Extinction rate of a population with infection, one-way infection, coalescence and erosion

Each site of an infinite chain is empty (0) or holds a particle (1). Strings of adjacent sites change as follows:
1 → 0 at rate 1
10 → 11 and 01 → 11 at rate 0.5 each
10 → 11 at rate 0.5
11 → 10 and 11 → 01 at rate 2 each
10 → 00 and 01 → 00 at rate 1.5 each
Bound the gap α above the empty state: the supremum of the rates at which the mean particle number decays exponentially from every finite start.

Bounds are rounded outwards (lower ones down, upper ones up). Percentages come from the printed bounds.

Let [w] count the occurrences of a pattern w, with * for any site, and let a prime denote the expected rate of change. Empty sites can be eliminated, as in [10] = [1] − [11]. Then
[1]′ = −2.5[1] − 2.5[11]
[11]′ = 1.5[1] − 10.5[11] + 1.5[1*1] − 2.5[111]
[1*1]′ = 1.5[11] − 8[1*1] − 2.5[111] + 1.5[1**1] − [1*11] − 1.5[11*1]
[111]′ = 1.5[11] + 1.5[1*1] − 17[111] + [1*11] + 0.5[11*1] − 2.5[1111]

Lower bounds. These equations need not close. It is enough to find a combination F, at least a multiple of the particle number, with F′ ≤ −γF in every finite configuration; then α ≥ γ.
- F = [1] has F′ = −2.5[1] − 2.5[11]. On the configurations 1, 11, 101, 111, 1001, 1011, 1101, 1111, −F′/F is 2.50, 3.75, 2.50, 4.17, 2.50, 3.33, 3.33, 4.38. In general −F′ − 2.5F = 2.5[11] ≥ 0, so α ≥ 2.5.
- F = 15[1] − 4[11] = 11[1] + 4[01] has F′ = −43.5[1] + 4.5[11] − 6[1*1] + 10[111]. On the configurations 1, 11, 101, 111, 1001, 1011, 1101, 1111, −F′/F is 2.90, 3.17, 3.10, 3.18, 2.90, 3.22, 3.22, 3.18. In general −F′ − 2.9F = 3.1[11] + 4[011] + 6[101] ≥ 0, so α ≥ 2.9.
- F = 15[1] − 5[11] − [1*1] + [111] = 10[1] + 4[01] + [001] has F′ = −45[1] + 15[11] + 2[1*1] − 2[111] − 1.5[1**1] + 2[1*11] + 2[11*1] − 2.5[1111]. On the configurations 1, 11, 101, 111, 1001, 1011, 1101, 1111, −F′/F is 3.00, 3.00, 3.03, 3.00, 3.05, 3.01, 3.01, 3.00. In general −F′ − 3F = 0.5[0101] + 1.5[1001] + 0.5[1010] ≥ 0, so α ≥ 3.

Upper bounds. Ending the process once its particles span more than 3 sites only speeds the decay. The shapes 1, 11, 101, 111 then have the generator G = [[−5.5,1.5,0,0], [9,−10.5,0,1.5], [8,0,−11,1.5], [0,9,5,−15.5]]. The vector f = (11, 17, 14, 18) has −Gf = (35, 52.5, 39, 56) ≤ 3.19f, so α ≤ 3.19. Widths 2, 4, 6, 9, 12 with f optimized give 3.56, 3.042, 3.0047, 3.00178, 3.00173 (the last in 4 s).

An F with F′ ≥ −γF likewise gives α ≤ γ. Linear programs over the patterns up to each length, verified in integers, give:
length | α ≥ | α ≤ | seconds
1 | 2.50 | 5.00 | 0.2
2 | 2.937 | 3.37 | 0.2
3 | 3.0000 | 3.078 | 0.2
4 | 3.00164 | 3.021 | 0.2
5 | 3.00171 | 3.0064 | 0.3
6 | 3.00171 | 3.0029 | 0.5
8 | 3.00171 | 3.00181 | 8

So 3.00171 ≤ α ≤ 3.00173, a width of under 0.001% of the upper bound. Counts of single sites reach 83% of the upper bound.